Delsarte–Yudin bounds for 30 particles on the sphere S³ with the flat-topped repulsion exp(−(r/1.5)⁴)

N = 30 classical particles lie on the unit sphere in ℝ⁴, and r is the chord between two. The energy E sums exp(−(r/1.5)⁴) over all 435 pairs, and E₀ is its minimum. Particles may coincide.

Bounds, including those on the energy's second difference in N, are rounded outwards (lower ones down, upper ones up). Gaps and the slack on the trial come from the printed bounds.

Write exp(−(r/1.5)⁴) as f(t), with t = x·y = 1 − r²/2. The zonal polynomials of S³ are P₁ = t, P₂ = (4t² − 1)/3, P₃ = 2t³ − t, P₄ = (16t⁴ − 12t² + 1)/5, P₅ = (16t⁵ − 16t³ + 3t)/3, … By the addition theorem, each structure factor S_k = 1 + (1/15) Σ_pairs P_k(t) is a sum of squares. For h = Σ c_k P_k,
E = 450 c₀ − 15 h(1) + Σ_pairs (f − h) + 15 Σ_(k≥1) c_k S_k,
so E₀ ≥ 450 c₀ − 15 h(1) if h ≤ f and c₁, c₂, … ≥ 0. Numerically f = 0.486 + 0.592 P₁ + 0.0710 P₂ − 0.119 P₃ − 0.0403 P₄ + 0.00594 P₅ + 0.00453 P₆ + … The negative P₃ term rules out h = f.

Linear programs find h, and interval arithmetic proves h ≤ f. The dual optimum (uncertified) gives a particle w partners at each contact point t, and its first negative S_k shows the least degree worth trying next.
degree | t (w) with w ≥ 0.01 | f(t) | lower bound | next S_k ≤ −0.002 (k ≤ 20) | seconds
1 | −0.261 (23.8), 1 (5.2) | 0.285, 1 | 179.7309 | – | 0.01

The best of 300 descents puts the particles on 5 sites, to within r = 0.02: 5 sites holding 6. Pairs of sites lie at t = −1/4 (×10). Its S_k start 0, 0, 11, 7.5, 1.9, 6.7. Its verified energy gives 179.7309 ≤ E₀ ≤ 179.7458. Random positions average 211.49, so the correlation energy (the amount that the upper bound saves) is 31.74. Relative to the correlation energy, the gap is 0.047% at degree 1.

A short certificate is exactly
h = 0.432734 + 0.56726 P₁,
with h ≤ f proved on 15 subintervals. It has h(1) = 0.999994 against f(1) = 1, so E₀ ≥ 179.7303. Its slack on the trial is 0.0155. From unrounded values, the S_k supply under 0.1% of that. The table shares out the rest, assigning the trial's pairs to the nearest local minimum of f − h.
t | P₁ | f | h | pairs | share of slack
−0.261 | −0.261 | 0.284679 | 0.284679 | 360 | 97.1%
1 | 1 | 1.000000 | 0.999994 | 75 | 2.9%

The same h gives E₀ ≥ 0.216367N² − 0.499997N for every N.
N | lower | trial's sites × occupancy | upper
28 | 155.631 | 3×6 + 2×5 | 155.777
29 | 167.4647 | 4×6 + 1×5 | 167.5600
30 | 179.7303 | 5×6 | 179.7458
31 | 192.428 | 1×7 + 4×6 | 192.545
32 | 205.559 | 2×7 + 3×6 | 205.718
With the best bounds for 30, this puts E₀(31) − 2E₀(30) + E₀(29) between 0.40 and 0.65.

Must particles come close? If all pairs have r ≥ r₀, h ≤ f is only needed there, and degree 20 gives E ≥ 179.7397 for r₀ = 0.02 and E ≥ 179.7862 for r₀ = 0.05. The last exceeds the upper bound, so every ground state has a pair with r < 0.05.